# A lower bound for every wave function made of electron pairs in fixed orbitals: 4 electrons in 5 orbitals of the molecule CB(N)O

The molecule CH₆BNO (SMILES CB(N)O). Bond lengths in Å: C–B 1.59; B–N 1.41. We keep 4 electrons in 5 localized RHF/6-31G* orbitals, and freeze the other 28. Filled in the mean field: 1 = σ(B–N), 2 = σ(C–B). Empty: 3 = p(B), 4 = σ*(C–B), 5 = σ*(B–N). Only h_pp and the Coulomb and exchange integrals are kept, as no others matter below.

H = Σ h_pq E_pq + ½ Σ (pq|rs) (E_pq E_rs − δ_qr E_ps), where E_pq = a†_p↑ a_q↑ + a†_p↓ a_q↓. It is defined by these rounded integrals, in units of 10 millihartree, with h_pq = h_qp and (pq|rs) = (qp|rs) = (rs|pq). Any others are zero.
h11 = −230, h22 = −194, h33 = −130, h44 = −106, h55 = −108
(11|11) = 79, (11|22) = 33, (11|33) = 44, (11|44) = 37, (11|55) = 64, (22|22) = 67, (22|33) = 40, (22|44) = 59, (22|55) = 38, (33|33) = 46, (33|44) = 41, (33|55) = 45, (44|44) = 57, (44|55) = 41, (55|55) = 59
(12|12) = 1, (13|13) = 2, (14|14) = 1, (15|15) = 14, (23|23) = 2, (24|24) = 13, (25|25) = 2, (34|34) = 3, (35|35) = 4, (45|45) = 3

Proved bounds are rounded outwards, the gaps between them come from the printed numbers, and a number after “at most” is rounded up. Means, estimates and other approximate numbers below are rounded one at a time, so a list of them can miss its exact total in the last digit, and one that shows as zero may just be small.

Let E be the lowest energy of 4 electrons among states in which each of these orbitals is either empty or doubly occupied (seniority zero). They include perfect pairing, the antisymmetrized geminal power and pair coupled cluster in these orbitals, so a lower bound on E limits the expectation value of H in any of those wave functions.

## Pairs as hard-core bosons

Let b_p = a_p↓ a_p↑ and N_p = b_p†b_p, which is 0 or 1. The b of different orbitals commute, and b_p b_p† = 1 − N_p. On these states
H = Σ_p (2 h_pp + (pp|pp)) N_p + Σ_{p<q} (4 (pp|qq) − 2 K_pq) N_p N_q + Σ_{p<q} K_pq (b_p†b_q + b_q†b_p),
with K_pq = (pq|pq). Count departures from the mean-field state Φ by x_i = 1 − N_i for its filled orbitals and x_a = N_a for its empty ones. Then the first two sums are
D = −572 + 251 x1 + 191 x2 + 114 x3 + 201 x4 + 219 x5 + 130 x1x2 − 172 x1x3 − 146 x1x4 − 228 x1x5 − 156 x2x3 − 210 x2x4 − 148 x2x5 + 158 x3x4 + 172 x3x5 + 158 x4x5

## A trial state

Moving a pair from i to a raises D by some Δ. If that were the only excitation, it would have the amplitude −t, with t = K/(Δ/2 + √(Δ²/4 + K²)), and would lower the energy by K t. These are the main ones.

| i → a | K | Δ | t | K t |
| --- | --- | --- | --- | --- |
| 1 → 3 | 2 | 193 | 0.010 | 0.02 |
| 1 → 4 | 1 | 306 | 0.003 | 0.00 |
| 1 → 5 | 14 | 242 | 0.058 | 0.81 |
| 2 → 3 | 2 | 149 | 0.013 | 0.03 |
| 2 → 4 | 13 | 182 | 0.071 | 0.92 |
| 2 → 5 | 2 | 262 | 0.008 | 0.02 |

Tuning the amplitudes numerically for the lowest energy gives
ψ = exp(−0.01 b3†b1 − 0.06 b5†b1 − 0.01 b3†b2 − 0.07 b4†b2 − 0.01 b5†b2) Φ.
Summing exactly over its 9 configurations gives ⟨x⟩ ≈ (0.004, 0.005, 0.000, 0.005, 0.004). D has the mean −570.184 and the hops −3.588, both rounded up, so E ≤ −573.77.

## A nearly linear bound on D

The squares will need a positive multiple of each x, so first get rid of most of D's products. They are large, but they are nearly those of the square of the total charge. With y_i = −x_i and y_a = x_a, the sum Σ y is zero, so we may subtract (Σ λ_p y_p)(Σ y). That takes λ_p + λ_q from the coefficient of each y_p y_q, and λ_p from that of x_p, as x² = x. If every y_p y_q had the same coefficient, taking each λ to be half of it would remove them all. In general we tune the λ numerically for the best final bound, together with the bounds on the products that remain. That tuning allows the square of any combination of the b, or of the b†, and not only the simpler squares in the next section. Tuning the λ, with general squares and nothing rounded, reaches a lower bound of about −573.81 (computed, not proved). With
λ = (74, 62, 86, 72, 86),
D = −572 + 177 x1 + 129 x2 + 28 x3 + 129 x4 + 133 x5 − 6 x1x2 − 12 x1x3 − 68 x1x5 − 8 x2x3 − 76 x2x4
Drop the positive products. Bound each negative one by its own x, using x_p (1 − x_q) ≥ 0:
−6 x1x2 ≥ −6 x1, −12 x1x3 ≥ −12 x3, −68 x1x5 ≥ −68 x5, −8 x2x3 ≥ −8 x3, −76 x2x4 ≥ −76 x4
That leaves
D ≥ −572 + 171 x1 + 129 x2 + 8 x3 + 53 x4 + 65 x5

## Squares that vanish to first order

To first order in its amplitudes, a state like ψ is annihilated by B_i = b_i† + Σ_a t_ia b_a† and by B_a = b_a + Σ_i t_ia b_i. Subtract Σ z_p B_p†B_p from H. That removes the hop between i and a exactly if t_ia = K_ia/(z_i + z_a). The squares of the B also contain z_p x_p + r_p (1 − x_p), where r_p = Σ_q z_q t_pq², which we round up, and the r are what lowers the bound. A hop c between two filled or two empty orbitals becomes a square when |c| (x_p + x_q) is added, so that is taken from the x too. The z should be as large as all this allows. Subtracting μ Σ y trades the filled orbitals' coefficients against the empty ones'. The numerically tuned value μ = −64 leaves room for
z = (106.5, 64.7, 65.1, 111.4, 122.5)
B1 = b1† + (2/171.6) b3† + (1/217.9) b4† + (14/229) b5†
B2 = b2† + (2/129.8) b3† + (13/176.1) b4† + (2/187.2) b5†
B3 = b3 + (2/171.6) b1 + (2/129.8) b2
B4 = b4 + (1/217.9) b1 + (13/176.1) b2
B5 = b5 + (14/229) b1 + (2/187.2) b2

The squares' cross terms also change the hops between two filled or two empty orbitals, to c = K_pq − Σ_s z_s t_ps t_qs. The table below adds up their unrounded sizes for each orbital, and rounds up. The c are about
0.87 for 1–2, 2.92 for 3–4, 3.91 for 3–5, 2.92 for 4–5

| orbital | coefficient of x, with μ | z | r | sizes of its leftover hops | what is left |
| --- | --- | --- | --- | --- | --- |
| 1 | 107 | 106.5 | 0.47 | 0.88 | 0.09 |
| 2 | 65 | 64.7 | 0.637 | 0.88 | 0.057 |
| 3 | 72 | 65.1 | 0.03 | 6.84 | 0.09 |
| 4 | 117 | 111.4 | 0.355 | 5.84 | 0.115 |
| 5 | 129 | 122.5 | 0.406 | 6.84 | 0.066 |

No leftover is negative. Hence E ≥ −572 − 0.47 − 0.637 − 0.03 − 0.355 − 0.406 = −573.898.

The lower bound is at most 0.13 below the upper bound. Evaluating each nonnegative part in ψ shows where that slack lies.

| part | slack |
| --- | --- |
| the squares for the filled orbitals | 0.01 |
| the squares for the empty orbitals | 0.01 |
| the squares for the leftover hops | 0.08 |
| the products that were dropped or bounded | 0.03 |
| the leftover terms in x, and rounding | 0.00 |

## Putting the other hops to work

A hop K between two filled or two empty orbitals was paid for by the plain square of b_p + b_q or its adjoint, which doesn't vanish on ψ. Use the square of B_p + B_q instead. It pays for part of the main hops as well, and should win back up to about K Σ_s (t_ps + t_qs)².

| hop | K | estimated gain |
| --- | --- | --- |
| 1–2 | 1 | 0.01 |
| 3–4 | 3 | 0.02 |
| 3–5 | 4 | 0.02 |
| 4–5 | 3 | 0.03 |

Do this for 1–2, 3–4, 3–5 and 4–5. So subtract Σ Z_pq B_p†B_q, where the matrix Z has z on its diagonal and these K off it, and is positive definite. The amplitudes must now solve Σ_j Z_ij t_ja + Σ_b t_ib Z_ba = K_ia, and r_p = Σ t_pq Z_qs t_sp. With μ = −61, take
z = (110.3, 68.4, 68.8, 114.1, 126.2)
B1 = b1† + 0.0097 b3† + 0.0032 b4† + 0.059 b5†
B2 = b2† + 0.0127 b3† + 0.0709 b4† + 0.0086 b5†
B3 = b3 + 0.0097 b1 + 0.0127 b2
B4 = b4 + 0.0032 b1 + 0.0709 b2
B5 = b5 + 0.059 b1 + 0.0086 b2

The squares' cross terms also change the hops between two filled or two empty orbitals, to c = K_pq − Z_pq − Σ t_ps Z_su t_uq. The table below adds up their unrounded sizes for each orbital, and rounds up. The c are about
−0.12 for 1–2, −0.07 for 3–4, −0.07 for 3–5, −0.07 for 4–5

| orbital | coefficient of x, with μ | z | r | sizes of its leftover hops | what is left |
| --- | --- | --- | --- | --- | --- |
| 1 | 110 | 110.3 | 0.453 | 0.12 | 0.033 |
| 2 | 68 | 68.4 | 0.604 | 0.12 | 0.084 |
| 3 | 69 | 68.8 | 0.022 | 0.14 | 0.082 |
| 4 | 114 | 114.1 | 0.346 | 0.14 | 0.106 |
| 5 | 126 | 126.2 | 0.391 | 0.14 | 0.051 |

No leftover is negative. Rounding the amplitudes leaves hops between filled and empty orbitals whose sizes add up to at most 0.031. Hence E ≥ −572 − 0.453 − 0.604 − 0.022 − 0.346 − 0.391 − 0.031 = −573.847.

The lower bound is at most 0.08 below the upper bound. Evaluating each nonnegative part in ψ shows where that slack lies.

| part | slack |
| --- | --- |
| the squares for the filled orbitals | 0.00 |
| the squares for the empty orbitals | 0.00 |
| the squares for the leftover hops | 0.00 |
| the products that were dropped or bounded | 0.03 |
| the leftover terms in x, and rounding | 0.04 |
| rounding of the total and of the rows above | 0.01 |

## Testing a natural-orbital functional

Piris's functional PNOF7 prescribes the means of x_p x_q and b_p†b_q directly, without a wave function. Pair the orbitals as 1–5 and 2–4, and let φ_p = √(⟨x_p⟩(1 − ⟨x_p⟩)). The two orbitals of a pair are excited together, with ⟨b_i†b_a⟩ = −φ_i. Orbitals of different pairs are excited independently, and yet have ⟨b_p†b_q⟩ = −φ_p φ_q. With ⟨x⟩ = 0.004 and 0.005 for the pairs, which is near its minimum, and 0 for any other orbital, its energy is about −573.79. That is above the proved bound, so this test doesn't rule these means out.

## Result

So, rounding outwards, −573.85 ≤ E ≤ −573.77 is proved for this Hamiltonian. The window is 0.08 wide (about 0.80 millihartree), against the 1.77 by which the upper bound lies below the mean-field determinant. Diagonalizing in floating point gives E ≈ −573.78, which isn't part of the proof.

# The same method for 4 electrons in 4 orbitals of carbon disulfide with its C–S3 bond stretched to 1.80 Å

Carbon disulfide (CS₂, SMILES S=C=S, with its heavy atoms numbered from the left), with its C–S3 bond stretched from 1.55 to 1.80 Å. Bond lengths in Å: S1–C 1.55. We keep 4 electrons in 4 localized RHF/6-31G orbitals, and freeze the other 34. Filled in the mean field: 1 = σ(S1–C), 2 = π(S1–C). Empty: 3 = π*(S1–C–S3), 4 = σ*(S1–C).

H = Σ h_pq E_pq + ½ Σ (pq|rs) (E_pq E_rs − δ_qr E_ps), where E_pq = a†_p↑ a_q↑ + a†_p↓ a_q↓. It is defined by these rounded integrals, in units of 10 millihartree, with h_pq = h_qp and (pq|rs) = (qp|rs) = (rs|pq). Any others are zero.
h11 = −257, h22 = −175, h33 = −145, h44 = −139, h14 = 6, h23 = 4
(11|11) = 69, (11|22) = 44, (11|33) = 45, (11|44) = 57, (22|22) = 42, (22|33) = 36, (22|44) = 42, (33|33) = 44, (33|44) = 41, (44|44) = 53
(12|12) = 5, (13|13) = 3, (14|14) = 12, (23|23) = 10, (24|24) = 2, (34|34) = 3
(11|14) = −7, (11|23) = −5, (22|14) = 1, (22|23) = 3, (33|14) = −8, (33|23) = −7, (44|14) = −4, (44|23) = −1
(12|13) = −2, (12|24) = 1, (12|34) = 3, (13|24) = 2, (13|34) = −2, (14|23) = 8

Let E be the lowest energy of 4 electrons among states in which each of these orbitals is either empty or doubly occupied (seniority zero).

## Pairs as hard-core bosons

On these states
H = Σ_p (2 h_pp + (pp|pp)) N_p + Σ_{p<q} (4 (pp|qq) − 2 K_pq) N_p N_q + Σ_{p<q} K_pq (b_p†b_q + b_q†b_p),
with K_pq = (pq|pq). Count departures from the mean-field state Φ by x_i = 1 − N_i for its filled orbitals and x_a = N_a for its empty ones. Then the first two sums are
D = −587 + 279 x1 + 142 x2 + 52 x3 + 143 x4 + 166 x1x2 − 174 x1x3 − 204 x1x4 − 124 x2x3 − 164 x2x4 + 158 x3x4

## A trial state

| i → a | K | Δ | t | K t |
| --- | --- | --- | --- | --- |
| 1 → 3 | 3 | 157 | 0.019 | 0.06 |
| 1 → 4 | 12 | 218 | 0.055 | 0.66 |
| 2 → 3 | 10 | 70 | 0.140 | 1.40 |
| 2 → 4 | 2 | 121 | 0.017 | 0.03 |

Tuning the amplitudes numerically for the lowest energy gives
ψ = exp(−0.01 b3†b1 − 0.05 b4†b1 − 0.14 b3†b2 − 0.01 b4†b2) Φ.
Summing exactly over its 6 configurations gives ⟨x⟩ ≈ (0.003, 0.019, 0.019, 0.003). D has the mean −585.08 and the hops −4.01, both rounded up, so E ≤ −589.09.

## A nearly linear bound on D

With y_i = −x_i and y_a = x_a, the sum Σ y is zero, so we may subtract (Σ λ_p y_p)(Σ y). Tuning the λ, with general squares and nothing rounded, reaches a lower bound of about −589.15 (computed, not proved). With
λ = (105, 61, 63, 99),
D = −587 + 174 x1 + 81 x2 − 11 x3 + 44 x4 − 6 x1x3 − 4 x2x4 − 4 x3x4
Drop the positive products. Bound each negative one by its own x, using x_p (1 − x_q) ≥ 0:
−6 x1x3 ≥ −6 x1, −4 x2x4 ≥ −4 x4, −4 x3x4 ≥ −4 x4
That leaves
D ≥ −587 + 168 x1 + 81 x2 − 11 x3 + 36 x4

## Squares that vanish to first order

Subtract Σ z_p B_p†B_p from H. That removes the hop between i and a exactly if t_ia = K_ia/(z_i + z_a). The numerically tuned value μ = −45 leaves room for
z = (118.4, 31.9, 32, 78.6)
B1 = b1† + (3/150.4) b3† + (12/197) b4†
B2 = b2† + (10/63.9) b3† + (2/110.5) b4†
B3 = b3 + (3/150.4) b1 + (10/63.9) b2
B4 = b4 + (12/197) b1 + (2/110.5) b2

The squares' cross terms also change the hops between two filled or two empty orbitals, to c = K_pq − Σ_s z_s t_ps t_qs. The table below adds up their unrounded sizes for each orbital, and rounds up. The c are about
4.81 for 1–2, 2.77 for 3–4

| orbital | coefficient of x, with μ | z | r | sizes of its leftover hops | what is left |
| --- | --- | --- | --- | --- | --- |
| 1 | 123 | 118.4 | 0.305 | 4.82 | 0.085 |
| 2 | 36 | 31.9 | 0.81 | 4.82 | 0.09 |
| 3 | 34 | 32 | 0.829 | 2.77 | 0.059 |
| 4 | 81 | 78.6 | 0.45 | 2.77 | 0.08 |

No leftover is negative. Hence E ≥ −587 − 0.305 − 0.81 − 0.829 − 0.45 = −589.394.

The lower bound is at most 0.31 below the upper bound.

| part | slack |
| --- | --- |
| the squares for the filled orbitals | 0.04 |
| the squares for the empty orbitals | 0.03 |
| the squares for the leftover hops | 0.19 |
| the products that were dropped or bounded | 0.03 |
| the leftover terms in x, and rounding | 0.01 |
| rounding of the total and of the rows above | 0.01 |

## Putting the other hops to work

A hop K between two filled or two empty orbitals was paid for by the plain square of b_p + b_q or its adjoint, which doesn't vanish on ψ. Use the square of B_p + B_q instead.

| hop | K | estimated gain |
| --- | --- | --- |
| 1–2 | 5 | 0.19 |
| 3–4 | 3 | 0.11 |

Do this for 1–2 and 3–4. So subtract Σ Z_pq B_p†B_q, where the matrix Z has z on its diagonal and these K off it, and is positive definite. The amplitudes must now solve Σ_j Z_ij t_ja + Σ_b t_ib Z_ba = K_ia, and r_p = Σ t_pq Z_qs t_sp. With μ = −46, take
z = (122.1, 35.5, 35.5, 82.2)
B1 = b1† + 0.0135 b3† + 0.0583 b4†
B2 = b2† + 0.1394 b3† + 0.011 b4†
B3 = b3 + 0.0135 b1 + 0.1394 b2
B4 = b4 + 0.0583 b1 + 0.011 b2

The squares' cross terms also change the hops between two filled or two empty orbitals, to c = K_pq − Z_pq − Σ t_ps Z_su t_uq. The table below adds up their unrounded sizes for each orbital, and rounds up. The c are about
−0.14 for 1–2, −0.19 for 3–4

| orbital | coefficient of x, with μ | z | r | sizes of its leftover hops | what is left |
| --- | --- | --- | --- | --- | --- |
| 1 | 122 | 122.1 | 0.291 | 0.15 | 0.041 |
| 2 | 35 | 35.5 | 0.709 | 0.15 | 0.059 |
| 3 | 35 | 35.5 | 0.731 | 0.2 | 0.031 |
| 4 | 82 | 82.2 | 0.426 | 0.2 | 0.026 |

No leftover is negative. Rounding the amplitudes leaves hops between filled and empty orbitals whose sizes add up to at most 0.014. Hence E ≥ −587 − 0.291 − 0.709 − 0.731 − 0.426 − 0.014 = −589.171.

The lower bound is at most 0.09 below the upper bound.

| part | slack |
| --- | --- |
| the squares for the filled orbitals | 0.01 |
| the squares for the empty orbitals | 0.01 |
| the squares for the leftover hops | 0.01 |
| the products that were dropped or bounded | 0.03 |
| the leftover terms in x, and rounding | 0.02 |
| rounding of the total and of the rows above | 0.01 |

## Testing a natural-orbital functional

Piris's functional PNOF7 prescribes the means of x_p x_q and b_p†b_q directly, without a wave function. Pair the orbitals as 1–4 and 2–3, and let φ_p = √(⟨x_p⟩(1 − ⟨x_p⟩)). With ⟨x⟩ = 0.004 and 0.022 for the pairs, which is near its minimum, and 0 for any other orbital, its energy is about −589.28. That is below the bound, so no paired state has these means, and some part of the proof must be negative for them.

| part | value for PNOF7 |
| --- | --- |
| the squares for the filled orbitals | −0.12 |
| the squares for the empty orbitals | −0.07 |
| the squares for the leftover hops | 0.01 |
| the products that were dropped or bounded | 0.05 |
| the leftover terms in x, and rounding | 0.02 |

## Is the true ground state paired?

Now allow any state, and let E′ be the lowest energy of all. Diagonalizing numerically gives E′ ≈ −590.260. That is below the lower bound on E, which suggests that the answer is no, but isn't a proof.

H is small enough to diagonalize numerically, so we use the ground state and its energy to choose a short trial state, allowing up to six configurations and 20 determinants in all. For an upper bound, mix these configurations, where |2200⟩ means a†_1↑ a†_1↓ a†_2↑ a†_2↓ acting on the vacuum, and so on:
φ1 = |2200⟩
φ2 = |2020⟩
φ3 = |↑↑↓↓⟩ − 2|↑↓↑↓⟩ + |↑↓↓↑⟩ + |↓↑↑↓⟩ − 2|↓↑↓↑⟩ + |↓↓↑↑⟩
φ4 = |0202⟩
The determinant |2200⟩ has the energy −2·257 − 2·175 + 69 + 42 + 4·44 − 2·5 = −587. By the Slater–Condon rules, the lower triangle of ⟨φi|H + 587|φj⟩ is
φ1: 0
φ2: 10, 70
φ3: 48, 30, 1752
φ4: 12, 0, 30, 218
Take ψ′ = 50 φ1 − 6 φ2 − φ3 − 3 φ4. Then ⟨ψ′|H + 587|ψ′⟩ = −7626 and ⟨ψ′|ψ′⟩ = 2557, so E′ ≤ −587 − 7626/2557 ≤ −589.98.

That is below the bound on E, so every paired wave function in these orbitals misses the true energy by at least 0.8.

## Result

So, rounding outwards, −589.18 ≤ E ≤ −589.09 is proved for this Hamiltonian. The window is 0.09 wide (about 0.90 millihartree), against the 2.09 by which the upper bound lies below the mean-field determinant. Diagonalizing in floating point gives E ≈ −589.10, which isn't part of the proof.

# The same method for 8 electrons in 9 orbitals of the molecule CC=CBO

The molecule C₃H₇BO (SMILES CC=CBO, with its heavy atoms numbered from the left). Bond lengths in Å: C1–C2 1.49; C2–C3 1.33; C2–H9 1.09. We keep 8 electrons in 9 delocalized RHF/6-31G orbitals, named by their main parts, and freeze the other 30. Filled in the mean field: 1 = σ(C2–C3) + σ(C1–C2) + σ(C2–H9), 2 = σ(C2–C3) − σ(C1–C2) − σ(C2–H9), 3 = σ(C1–C2) − σ(C2–H9), 4 = π(C2–C3). Empty: 5 = p(B) − π*(C2–C3), 6 = p(B) + π*(C2–C3), 7 = σ*(C1–C2) − σ*(C2–H9), 8 = σ*(C1–C2) + σ*(C2–H9), 9 = σ*(C2–C3). Only h_pp and the Coulomb and exchange integrals are kept, as no others matter below.

H = Σ h_pq E_pq + ½ Σ (pq|rs) (E_pq E_rs − δ_qr E_ps), where E_pq = a†_p↑ a_q↑ + a†_p↓ a_q↓. It is defined by these rounded integrals, in units of 5 millihartree, with h_pq = h_qp and (pq|rs) = (qp|rs) = (rs|pq). Any others are zero.
h11 = −838, h22 = −768, h33 = −718, h44 = −629, h55 = −455, h66 = −459, h77 = −548, h88 = −576, h99 = −581
(11|11) = 112, (11|22) = 106, (11|33) = 96, (11|44) = 88, (11|55) = 67, (11|66) = 73, (11|77) = 92, (11|88) = 101, (11|99) = 113, (22|22) = 109, (22|33) = 93, (22|44) = 82, (22|55) = 63, (22|66) = 69, (22|77) = 95, (22|88) = 98, (22|99) = 107, (33|33) = 108, (33|44) = 71, (33|55) = 59, (33|66) = 59, (33|77) = 100, (33|88) = 104, (33|99) = 88, (44|44) = 87, (44|55) = 66, (44|66) = 76, (44|77) = 69, (44|88) = 74, (44|99) = 96, (55|55) = 72, (55|66) = 71, (55|77) = 58, (55|88) = 61, (55|99) = 71, (66|66) = 80, (66|77) = 58, (66|88) = 61, (66|99) = 84, (77|77) = 104, (77|88) = 101, (77|99) = 85, (88|88) = 111, (88|99) = 96, (99|99) = 132
(12|12) = 28, (13|13) = 20, (14|14) = 12, (15|15) = 5, (16|16) = 4, (17|17) = 11, (18|18) = 10, (19|19) = 14, (23|23) = 11, (24|24) = 5, (25|25) = 2, (26|26) = 3, (27|27) = 12, (28|28) = 8, (29|29) = 19, (34|34) = 2, (35|35) = 1, (36|36) = 1, (37|37) = 14, (38|38) = 22, (39|39) = 5, (45|45) = 15, (46|46) = 16, (47|47) = 4, (48|48) = 2, (49|49) = 4, (56|56) = 24, (57|57) = 4, (58|58) = 1, (59|59) = 3, (67|67) = 3, (68|68) = 1, (69|69) = 5, (78|78) = 23, (79|79) = 8, (89|89) = 5

Let E be the lowest energy of 8 electrons among states in which each of these orbitals is either empty or doubly occupied (seniority zero).

## Pairs as hard-core bosons

On these states
H = Σ_p (2 h_pp + (pp|pp)) N_p + Σ_{p<q} (4 (pp|qq) − 2 K_pq) N_p N_q + Σ_{p<q} K_pq (b_p†b_q + b_q†b_p),
with K_pq = (pq|pq). Count departures from the mean-field state Φ by x_i = 1 − N_i for its filled orbitals and x_a = N_a for its empty ones. Then the first two sums are
D = −3502 + 524 x1 + 391 x2 + 354 x3 + 245 x4 + 136 x5 + 222 x6 + 350 x7 + 383 x8 + 502 x9 + 368 x1x2 + 344 x1x3 + 328 x1x4 − 258 x1x5 − 284 x1x6 − 346 x1x7 − 384 x1x8 − 424 x1x9 + 350 x2x3 + 318 x2x4 − 248 x2x5 − 270 x2x6 − 356 x2x7 − 376 x2x8 − 390 x2x9 + 280 x3x4 − 234 x3x5 − 234 x3x6 − 372 x3x7 − 372 x3x8 − 342 x3x9 − 234 x4x5 − 272 x4x6 − 268 x4x7 − 292 x4x8 − 376 x4x9 + 236 x5x6 + 224 x5x7 + 242 x5x8 + 278 x5x9 + 226 x6x7 + 242 x6x8 + 326 x6x9 + 358 x7x8 + 324 x7x9 + 374 x8x9

## A trial state

Of the 20 excitations with a nonzero K, we keep only the ten with the largest t.

| i → a | K | Δ | t | K t |
| --- | --- | --- | --- | --- |
| 1 → 7 | 11 | 528 | 0.021 | 0.23 |
| 1 → 8 | 10 | 523 | 0.019 | 0.19 |
| 1 → 9 | 14 | 602 | 0.02324 | 0.33 |
| 2 → 7 | 12 | 385 | 0.031 | 0.37 |
| 2 → 8 | 8 | 398 | 0.020 | 0.16 |
| 2 → 9 | 19 | 503 | 0.038 | 0.72 |
| 3 → 7 | 14 | 332 | 0.042 | 0.59 |
| 3 → 8 | 22 | 365 | 0.060 | 1.32 |
| 4 → 5 | 15 | 147 | 0.1009999 | 1.51 |
| 4 → 6 | 16 | 195 | 0.0815 | 1.30 |

Tuning the amplitudes numerically for the lowest energy gives
ψ = exp(−0.02 b7†b1 − 0.02 b8†b1 − 0.02 b9†b1 − 0.03 b7†b2 − 0.02 b8†b2 − 0.04 b9†b2 − 0.04 b7†b3 − 0.06 b8†b3 − 0.09 b5†b4 − 0.07 b6†b4) Φ.
Summing exactly over its 57 configurations gives ⟨x⟩ ≈ (0.001, 0.003, 0.005, 0.013, 0.008, 0.005, 0.003, 0.004, 0.002). D has the mean −3496.078 and the hops −11.847, both rounded up, so E ≤ −3507.92.

## A nearly linear bound on D

With y_i = −x_i and y_a = x_a, the sum Σ y is zero, so we may subtract (Σ λ_p y_p)(Σ y). Tuning the λ, with general squares and nothing rounded, reaches a lower bound of about −3508.63 (computed, not proved). With
λ = (205, 195, 159, 123, 73, 75, 151, 169, 205),
D = −3502 + 319 x1 + 196 x2 + 195 x3 + 122 x4 + 63 x5 + 147 x6 + 199 x7 + 214 x8 + 297 x9 − 32 x1x2 − 20 x1x3 + 20 x1x5 − 4 x1x6 + 10 x1x7 − 10 x1x8 − 14 x1x9 − 4 x2x3 + 20 x2x5 − 10 x2x7 − 12 x2x8 + 10 x2x9 − 2 x3x4 − 2 x3x5 − 62 x3x7 − 44 x3x8 + 22 x3x9 − 38 x4x5 − 74 x4x6 + 6 x4x7 − 48 x4x9 + 88 x5x6 − 2 x6x8 + 46 x6x9 + 38 x7x8 − 32 x7x9
Keep each positive product k_ia x_i x_a whose filled and empty orbitals are joined by a hop, and drop the other positive products. Bound each negative one by its own x, using x_p (1 − x_q) ≥ 0:
−32 x1x2 ≥ −32 x1, −20 x1x3 ≥ −20 x1, −4 x1x6 ≥ −4 x1, −10 x1x8 ≥ −10 x1, −14 x1x9 ≥ −14 x1, −4 x2x3 ≥ −4 x2, −10 x2x7 ≥ −10 x7, −12 x2x8 ≥ −12 x2, −2 x3x4 ≥ −2 x3, −2 x3x5 ≥ −2 x3, −62 x3x7 ≥ −62 x7, −44 x3x8 ≥ −44 x8, −38 x4x5 ≥ −38 x5, −74 x4x6 ≥ −74 x6, −48 x4x9 ≥ −48 x9, −2 x6x8 ≥ −2 x8, −32 x7x9 ≥ −32 x9
That leaves
D ≥ −3502 + 239 x1 + 180 x2 + 191 x3 + 122 x4 + 25 x5 + 73 x6 + 127 x7 + 168 x8 + 217 x9 + 20 x1x5 + 10 x1x7 + 20 x2x5 + 10 x2x9 + 22 x3x9 + 6 x4x7

## Squares that vanish to first order

Subtract Σ z_p B_p†B_p from H. Subtract the square of b_i†b_a + t_ia too, with the weight k_ia, which uses up a kept product and costs k_ia t_ia². That removes the hop between i and a exactly if t_ia = K_ia/(z_i + z_a + k_ia). The numerically tuned value μ = −56 leaves room for
z = (126.3, 83.9, 105.8, 51, 51.8, 98.2, 147.5, 196.2, 253.8)
B1 = b1† + (5/198.1) b5† + (4/224.5) b6† + (11/283.8) b7† + (10/322.5) b8† + (14/380.1) b9†
B2 = b2† + (2/155.7) b5† + (3/182.1) b6† + (12/231.4) b7† + (8/280.1) b8† + (19/347.7) b9†
B3 = b3† + (1/157.6) b5† + (1/204) b6† + (14/253.3) b7† + (22/302) b8† + (5/381.6) b9†
B4 = b4† + (15/102.8) b5† + (16/149.2) b6† + (4/204.5) b7† + (2/247.2) b8† + (4/304.8) b9†
B5 = b5 + (5/198.1) b1 + (2/155.7) b2 + (1/157.6) b3 + (15/102.8) b4
B6 = b6 + (4/224.5) b1 + (3/182.1) b2 + (1/204) b3 + (16/149.2) b4
B7 = b7 + (11/283.8) b1 + (12/231.4) b2 + (14/253.3) b3 + (4/204.5) b4
B8 = b8 + (10/322.5) b1 + (8/280.1) b2 + (22/302) b3 + (2/247.2) b4
B9 = b9 + (14/380.1) b1 + (19/347.7) b2 + (5/381.6) b3 + (4/304.8) b4

The squares' cross terms also change the hops between two filled or two empty orbitals, to c = K_pq − Σ_s z_s t_ps t_qs. The table below adds up their unrounded sizes for each orbital, and rounds up. The c are about
26.97 for 1–2, 19.10 for 1–3, 11.34 for 1–4, 9.98 for 2–3, 4.35 for 2–4, 1.58 for 3–4, 23.12 for 5–6, 3.64 for 5–7, 0.76 for 5–8, 2.72 for 5–9, 2.71 for 6–7, 0.81 for 6–8, 4.76 for 6–9, 22.29 for 7–8, 7.49 for 7–9, 4.62 for 8–9

| orbital | coefficient of x, with μ | z | r | sizes of its leftover hops | what is left |
| --- | --- | --- | --- | --- | --- |
| 1 | 183 | 126.3 | 0.819 | 57.42 | 0.099 |
| 2 | 124 | 83.9 | 1.35 | 41.31 | 0.14 |
| 3 | 135 | 105.8 | 1.54 | 30.66 | 0.08 |
| 4 | 66 | 51 | 2.346 | 17.28 | 0.066 |
| 5 | 81 | 51.8 | 1.185 | 30.25 | 0.135 |
| 6 | 129 | 98.2 | 0.652 | 31.41 | 0.042 |
| 7 | 183 | 147.5 | 0.759 | 36.13 | 0.129 |
| 8 | 224 | 196.2 | 0.755 | 28.48 | 0.075 |
| 9 | 273 | 253.8 | 0.449 | 19.6 | 0.049 |

No leftover is negative. The terms k t² add up to at most 0.067. Hence E ≥ −3502 − 0.819 − 1.35 − 1.54 − 2.346 − 1.185 − 0.652 − 0.759 − 0.755 − 0.449 − 0.067 = −3511.922.

The lower bound is at most 4.01 below the upper bound.

| part | slack |
| --- | --- |
| the squares for the filled orbitals | 0.67 |
| the squares for the empty orbitals | 0.92 |
| the squares for the leftover hops | 1.92 |
| the squares of the b_i†b_a + t | 0.03 |
| the products that were dropped or bounded | 0.45 |
| the leftover terms in x, and rounding | 0.01 |
| rounding of the total and of the rows above | 0.01 |

## Putting the other hops to work

A hop K between two filled or two empty orbitals was paid for by the plain square of b_p + b_q or its adjoint, which doesn't vanish on ψ. Use the square of B_p + B_q instead.

| hop | K | estimated gain |
| --- | --- | --- |
| 1–2 | 28 | 0.64 |
| 1–3 | 20 | 0.47 |
| 1–4 | 12 | 0.63 |
| 2–3 | 11 | 0.30 |
| 2–4 | 5 | 0.26 |
| 3–4 | 2 | 0.10 |
| 5–6 | 24 | 1.61 |
| 5–7 | 4 | 0.16 |
| 5–8 | 1 | 0.03 |
| 5–9 | 3 | 0.10 |
| 6–7 | 3 | 0.08 |
| 6–8 | 1 | 0.02 |
| 6–9 | 5 | 0.11 |
| 7–8 | 23 | 0.66 |
| 7–9 | 8 | 0.18 |
| 8–9 | 5 | 0.10 |

Do this for 1–2, 1–3, 1–4, 2–3, 2–4, 3–4, 5–6, 5–7, 5–9, 6–7, 6–9, 7–8, 7–9 and 8–9, and skip any hop whose estimate is under 5% of the largest. So subtract Σ Z_pq B_p†B_q, where the matrix Z has z on its diagonal and these K off it, and is positive definite. The amplitudes must now solve Σ_j Z_ij t_ja + Σ_b t_ib Z_ba + k_ia t_ia = K_ia, and r_p = Σ t_pq Z_qs t_sp. With μ = −49, take
z = (188.9, 130.2, 141.6, 73.5, 72.8, 120.6, 175, 214.9, 265.2)
B1 = b1† + 0.0122 b5† + 0.0078 b6† + 0.0227 b7† + 0.019 b8† + 0.0268 b9†
B2 = b2† + 0.0033 b5† + 0.008 b6† + 0.0332 b7† + 0.0169 b8† + 0.0437 b9†
B3 = b3† + 0.0015 b5† + 0.0016 b6† + 0.0371 b7† + 0.0576 b8† + 0.0079 b9†
B4 = b4† + 0.0894 b5† + 0.0703 b6† + 0.0108 b7† + 0.0045 b8† + 0.008 b9†
B5 = b5 + 0.0122 b1 + 0.0033 b2 + 0.0015 b3 + 0.0894 b4
B6 = b6 + 0.0078 b1 + 0.008 b2 + 0.0016 b3 + 0.0703 b4
B7 = b7 + 0.0227 b1 + 0.0332 b2 + 0.0371 b3 + 0.0108 b4
B8 = b8 + 0.019 b1 + 0.0169 b2 + 0.0576 b3 + 0.0045 b4
B9 = b9 + 0.0268 b1 + 0.0437 b2 + 0.0079 b3 + 0.008 b4

The squares' cross terms also change the hops between two filled or two empty orbitals, to c = K_pq − Z_pq − Σ t_ps Z_su t_uq. The table below adds up their unrounded sizes for each orbital, and rounds up. The c are about
−0.58 for 1–2, −0.51 for 1–3, −0.34 for 1–4, −0.61 for 2–3, −0.35 for 2–4, −0.22 for 3–4, −0.51 for 5–6, −0.22 for 5–7, 0.84 for 5–8, −0.21 for 5–9, −0.19 for 6–7, 0.86 for 6–8, −0.19 for 6–9, −0.56 for 7–8, −0.46 for 7–9, −0.36 for 8–9

| orbital | coefficient of x, with μ | z | r | sizes of its leftover hops | what is left |
| --- | --- | --- | --- | --- | --- |
| 1 | 190 | 188.9 | 0.423 | 1.44 | 0.083 |
| 2 | 131 | 130.2 | 0.834 | 1.54 | 0.094 |
| 3 | 142 | 141.6 | 1.08 | 1.35 | 0.13 |
| 4 | 73 | 73.5 | 1.548 | 0.92 | 0.128 |
| 5 | 74 | 72.8 | 0.651 | 1.79 | 0.061 |
| 6 | 122 | 120.6 | 0.407 | 1.76 | 0.047 |
| 7 | 176 | 175 | 0.559 | 1.44 | 0.119 |
| 8 | 217 | 214.9 | 0.664 | 2.64 | 0.124 |
| 9 | 266 | 265.2 | 0.489 | 1.22 | 0.069 |

No leftover is negative. Rounding the amplitudes leaves hops between filled and empty orbitals whose sizes add up to at most 0.141. The terms k t² add up to at most 0.03. Hence E ≥ −3502 − 0.423 − 0.834 − 1.08 − 1.548 − 0.651 − 0.407 − 0.559 − 0.664 − 0.489 − 0.141 − 0.03 = −3508.826.

The lower bound is at most 0.91 below the upper bound.

| part | slack |
| --- | --- |
| the squares for the filled orbitals | 0.12 |
| the squares for the empty orbitals | 0.13 |
| the squares for the leftover hops | 0.05 |
| the squares of the b_i†b_a + t | 0.01 |
| the products that were dropped or bounded | 0.45 |
| the leftover terms in x, and rounding | 0.15 |

## Testing a natural-orbital functional

Piris's functional PNOF7 prescribes the means of x_p x_q and b_p†b_q directly, without a wave function. Pair the orbitals as 3–8 and 4–5, and let φ_p = √(⟨x_p⟩(1 − ⟨x_p⟩)). With ⟨x⟩ = 0.004 and 0.011 for the pairs, which is near its minimum, and 0 for any other orbital, its energy is about −3504.91. That is above the proved bound, so this test doesn't rule these means out. We paired only orbitals whose t in the first table is over 0.05, and more pairs could lower that energy.

## Result

So, rounding outwards, −3508.83 ≤ E ≤ −3507.92 is proved for this Hamiltonian. The window is 0.91 wide (about 4.5 millihartree), against the 5.92 by which the upper bound lies below the mean-field determinant. Diagonalizing in floating point gives E ≈ −3508.13, which isn't part of the proof.